Testing eight moments of three qubits

X, Y, Z are Pauli matrices. Does any state have these means?
  (a) ⟨X₃⟩ = 0.5, ⟨Z₂⟩ = −0.5, ⟨X₂Z₃⟩ = 0.3, ⟨Y₁Y₂⟩ = 0.1, ⟨Y₁Y₃⟩ = −0.1, ⟨Y₂Y₃⟩ = −0.8, ⟨Z₂X₃⟩ = −0.5, ⟨Y₁Y₂X₃⟩ = 0.1
  (b) ⟨X₃⟩ = 0.5, ⟨Z₂⟩ = −0.6, ⟨X₂Z₃⟩ = −0.3, ⟨Y₁Y₂⟩ = −0.2, ⟨Y₁Y₃⟩ = 0.3, ⟨Y₂Y₃⟩ = −0.1, ⟨Z₂X₃⟩ = −0.9, ⟨Y₁Y₂X₃⟩ = −0.7
  (c) ⟨X₃⟩ = 0.7, ⟨Z₂⟩ = 0.4, ⟨X₂Z₃⟩ = −0.3, ⟨Y₁Y₂⟩ = −0.5, ⟨Y₁Y₃⟩ = −0.4, ⟨Y₂Y₃⟩ = 0.1, ⟨Z₂X₃⟩ = 0.5, ⟨Y₁Y₂X₃⟩ = −0.3
  (d) ⟨X₃⟩ = 0.8, ⟨Z₂⟩ = −0.4, ⟨X₂Z₃⟩ = 0.1, ⟨Y₁Y₂⟩ = 0.1, ⟨Y₁Y₃⟩ = −0.1, ⟨Y₂Y₃⟩ = −0.5, ⟨Z₂X₃⟩ = −0.4, ⟨Y₁Y₂X₃⟩ = 0.1

(a) For A = x₁ + x₂·X₂Z₃ + x₃·iY₂Z₃ + x₄·Y₁Y₃ + x₅·Y₂Y₃ with real x, every state has ⟨A†A⟩ = xᵀMx ≥ 0. Here Mᵢⱼ is the real part of ⟨Oᵢ†Oⱼ⟩, for the operators O in A:
  M₁₁ = 1; M₁₂ = ⟨X₂Z₃⟩; M₁₃ = 0; M₁₄ = ⟨Y₁Y₃⟩; M₁₅ = ⟨Y₂Y₃⟩
  M₂₂ = 1; M₂₃ = −⟨Z₂⟩; M₂₄ = 0; M₂₅ = ⟨Z₂X₃⟩
  M₃₃ = 1; M₃₄ = −⟨Y₁Y₂X₃⟩; M₃₅ = −⟨X₃⟩
  M₄₄ = 1; M₄₅ = ⟨Y₁Y₂⟩
  M₅₅ = 1
With the given numbers, M = [[1, 0.3, 0, −0.1, −0.8], [0.3, 1, 0.5, 0, −0.5], [0, 0.5, 1, −0.1, −0.5], [−0.1, 0, −0.1, 1, 0.1], [−0.8, −0.5, −0.5, 0.1, 1]]. No principal 2 × 2 minor is negative. Completing squares,
  10xᵀMx = (1/10)(10x₁ + 3x₂ − x₄ − 8x₅)² + (1/10)(5x₂ + 10x₃ − x₄ − 5x₅)² + (1/110)(−x₂ − 3x₄ + 11x₅)² + (1/3190)(145x₂ + 17x₄)² + (1396/145)x₄².

No square has a negative coefficient, which proves nothing by itself. But the means are those of |↑↑↑⟩ + |↑↓↑⟩ + 2|↑↓↓⟩ + 2|↓↑↑⟩ + |↓↓↑⟩ + 3|↓↓↓⟩ (with Z = 1 on ↑), of squared norm 20.

(b) With the given numbers, M = [[1, −0.3, 0, 0.3, −0.1], [−0.3, 1, 0.6, 0, −0.9], [0, 0.6, 1, 0.7, −0.5], [0.3, 0, 0.7, 1, −0.2], [−0.1, −0.9, −0.5, −0.2, 1]]. Completing squares,
  10xᵀMx = (1/10)(10x₁ − 3x₂ + 3x₄ − x₅)² + (1/10)(6x₂ + 10x₃ + 7x₄ − 5x₅)² + (3/140)(−11x₂ + 14x₄ + 6x₅)² + (1/8120)(−171x₂ + 232x₅)² − (161/232)x₂².

The squared forms are independent, so a negative coefficient makes xᵀMx negative for some x, and no state has these means. For example, A = 1 + 3X₂Z₃ − 2iY₂Z₃ + Y₁Y₃ + 2Y₂Y₃ demands 19 + 6⟨X₂Z₃⟩ + 2⟨Y₁Y₃⟩ + 4⟨Y₂Y₃⟩ + 12⟨Z₂⟩ + 12⟨Z₂X₃⟩ + 4⟨Y₁Y₂X₃⟩ + 8⟨X₃⟩ + 4⟨Y₁Y₂⟩ ≥ 0, but 19 + 6·(−0.3) + 2·0.3 + 4·(−0.1) + 12·(−0.6) + 12·(−0.9) + 4·(−0.7) + 8·0.5 + 4·(−0.2) = −0.2.

(c) With the given numbers, M = [[1, −0.3, 0, −0.4, 0.1], [−0.3, 1, −0.4, 0, 0.5], [0, −0.4, 1, 0.3, −0.7], [−0.4, 0, 0.3, 1, −0.5], [0.1, 0.5, −0.7, −0.5, 1]]. Completing squares,
  10xᵀMx = (1/10)(10x₁ − 3x₂ − 4x₄ + x₅)² + (1/10)(−4x₂ + 10x₃ + 3x₄ − 7x₅)² + (5/6)(3x₂ + x₅)² + (5/6)(3x₄ − x₅)² + (10/3)x₅².

The means pass, and are those of 3|↑↑↑⟩ + 2|↑↑↓⟩ − |↑↓↑⟩ − |↑↓↓⟩ − |↓↑↑⟩ + 2|↓↓↑⟩, of squared norm 20.

(d) With the given numbers, M = [[1, 0.1, 0, −0.1, −0.5], [0.1, 1, 0.4, 0, −0.4], [0, 0.4, 1, −0.1, −0.8], [−0.1, 0, −0.1, 1, 0.1], [−0.5, −0.4, −0.8, 0.1, 1]]. Completing squares,
  10xᵀMx = (1/10)(10x₁ + x₂ − x₄ − 5x₅)² + (1/10)(4x₂ + 10x₃ − x₄ − 8x₅)² + (1/110)(−3x₂ − 3x₄ + 11x₅)² + (1/24860)(452x₂ + 23x₄)² + (4383/452)x₄².

The means pass, and are those of 2|↑↑↑⟩ + |↑↑↓⟩ + 2|↑↓↑⟩ + 3|↑↓↓⟩ + |↓↑↑⟩ + |↓↓↓⟩, of squared norm 20.